Where the heavier nuclei go in HeH₄⁵⁺ as a piece of the body-centred cubic lattice

Sites 1–5 are fixed at (0,1,0), (1,0,1), (2,1,0), (3,0,1) and (3,2,1), in units of 2.2/√3. Arrangement I has He on 1; II has He on 2; III has He on 3; IV has He on 4; V has He on 5. The other sites hold protons. An electron in ℝ³ has H = −½Δ − Σ Zᵢ/rᵢ in atomic units, Zᵢ being the 5 charges and rᵢ its distances to them. How do I, II, III, IV and V rank by the ground energy E, and by E + U with the nuclear repulsion U?

Bounds are rounded outwards (lower ones down, upper ones up). Differences and the percentage come from the printed bounds.

First, each one's point group, its repulsion, and the upper bound from an atomic orbital exp(−Zᵢrᵢ) on the best site:
I (C₁): U = 5/2.2 + 4/√(19.36/3) + 1/√(38.72/3) + 4/√(53.24/3) is in [5.07518, 5.07519]. Site 1 feels the potential 1/2.2 + 1/2.54 + 2/4.21 ≈ 1.32, and gives E ≤ −3.32.
II (C₁): U = 6/2.2 + 4/√(19.36/3) + 2/√(38.72/3) + 2/√(53.24/3) is in [5.33332, 5.33333]. Site 2 feels the potential 2/2.2 + 1/2.54 + 1/3.59 ≈ 1.58, and gives E ≤ −3.58.
III (C₁): U = 7/2.2 + 4/√(19.36/3) + 1/√(38.72/3) + 2/√(53.24/3) is in [5.50951, 5.50952]. Site 3 feels the potential 3/2.2 + 1/2.54 ≈ 1.76, and gives E ≤ −3.75.
IV (C₁): U = 5/2.2 + 5/√(19.36/3) + 1/√(38.72/3) + 3/√(53.24/3) is in [5.23145, 5.23146]. Site 4 feels the potential 1/2.2 + 2/2.54 + 1/4.21 ≈ 1.48, and gives E ≤ −3.47.
V (C₁): U = 5/2.2 + 4/√(19.36/3) + 2/√(38.72/3) + 3/√(53.24/3) is in [5.11615, 5.11616]. Site 5 feels the potential 1/2.2 + 1/2.54 + 1/3.59 + 1/4.21 ≈ 1.36, and gives E ≤ −3.36.

By Lieb's monotonicity theorem, E can't fall if none of the 10 distances shrinks. No matching of equal nuclei does that for any two of I, II, III, IV and V.

Write E = −k²/2. Relative to −½Δ + k²/2, each k/rᵢ has the eigenvalue 1/n on the nth shell of Sturmians (hydrogen orbitals with exponent k) about its site. Raising these to 1/(N+1) past shell N can only strengthen the attraction, and dropping them only weaken it, so finite matrices enclose E (Birman–Schwinger). The table has these enclosures, and how many of the 10 pairs they order.
N | I | II | III | IV | V | by E | by E+U | time
2 | [−5.56, −2.16] | [−5.56, −2.26] | [−5.56, −2.33] | [−5.56, −2.22] | [−5.56, −2.17] | 0 | 0 | 0.1 s
4 | [−4.01, −2.77] | [−4.07, −3.07] | [−4.13, −3.28] | [−4.04, −2.98] | [−4.01, −2.83] | 0 | 0 | 0.3 s
6 | [−3.60, −3.06] | [−3.77, −3.41] | [−3.89, −3.63] | [−3.70, −3.27] | [−3.62, −3.13] | 2 | 0 | 0.7 s
9 | [−3.44, −3.25] | [−3.67, −3.54] | [−3.817, −3.726] | [−3.58, −3.43] | [−3.48, −3.30] | 6 | 0 | 9.3 s

N = 9 leaves open I/IV, I/V, II/IV, IV/V in E, and I/II, I/III, I/IV, I/V, II/III, II/IV, II/V, III/IV, III/V, IV/V in E + U. The ground state is invariant under its point group, and the same shells give a floor ρ under the second invariant level. So an invariant Gaussian trial function with variance σ² has Temple's E ≥ ⟨H⟩ − σ²/(ρ − ⟨H⟩).
I: 565 functions (25 s) give E ≤ ⟨H⟩ ≤ −3.360730 and σ² ≤ 0.000130; with ρ = −2.72, E(I) ≥ −3.360730 − 0.000130/0.64073 ≥ −3.36094.
II: 565 functions (22 s) give E ≤ ⟨H⟩ ≤ −3.614279 and σ² ≤ 0.000141; with ρ = −2.69, E(II) ≥ −3.614279 − 0.000141/0.924279 ≥ −3.61444.
III: 565 functions (23 s) give E ≤ ⟨H⟩ ≤ −3.779496 and σ² ≤ 0.000144; with ρ = −2.56, E(III) ≥ −3.779496 − 0.000144/1.219496 ≥ −3.77962.
IV: 565 functions (21 s) give E ≤ ⟨H⟩ ≤ −3.519280 and σ² ≤ 0.000146; with ρ = −2.71, E(IV) ≥ −3.519280 − 0.000146/0.80928 ≥ −3.51947.
V: 565 functions (21 s) give E ≤ ⟨H⟩ ≤ −3.403582 and σ² ≤ 0.000119; with ρ = −2.72, E(V) ≥ −3.403582 − 0.000119/0.683582 ≥ −3.40376.

With the best bounds above, the differences in E are II − III in [0.16505, 0.16535], IV − II in [0.09480, 0.09516], V − IV in [0.11552, 0.11589] and I − V in [0.04264, 0.04303]. So III < II < IV < V < I. The widest enclosure is 0.050% of the least difference between III and I, 0.418556. The differences in E + U are V − IV in [0.00021, 0.00060], I − V in [0.00166, 0.00207], II − I in [0.00442, 0.00482] and III − II in [0.01083, 0.01115]. So IV < V < I < II < III. IV beats I, IV beats V and V beats I in spite of more repulsion.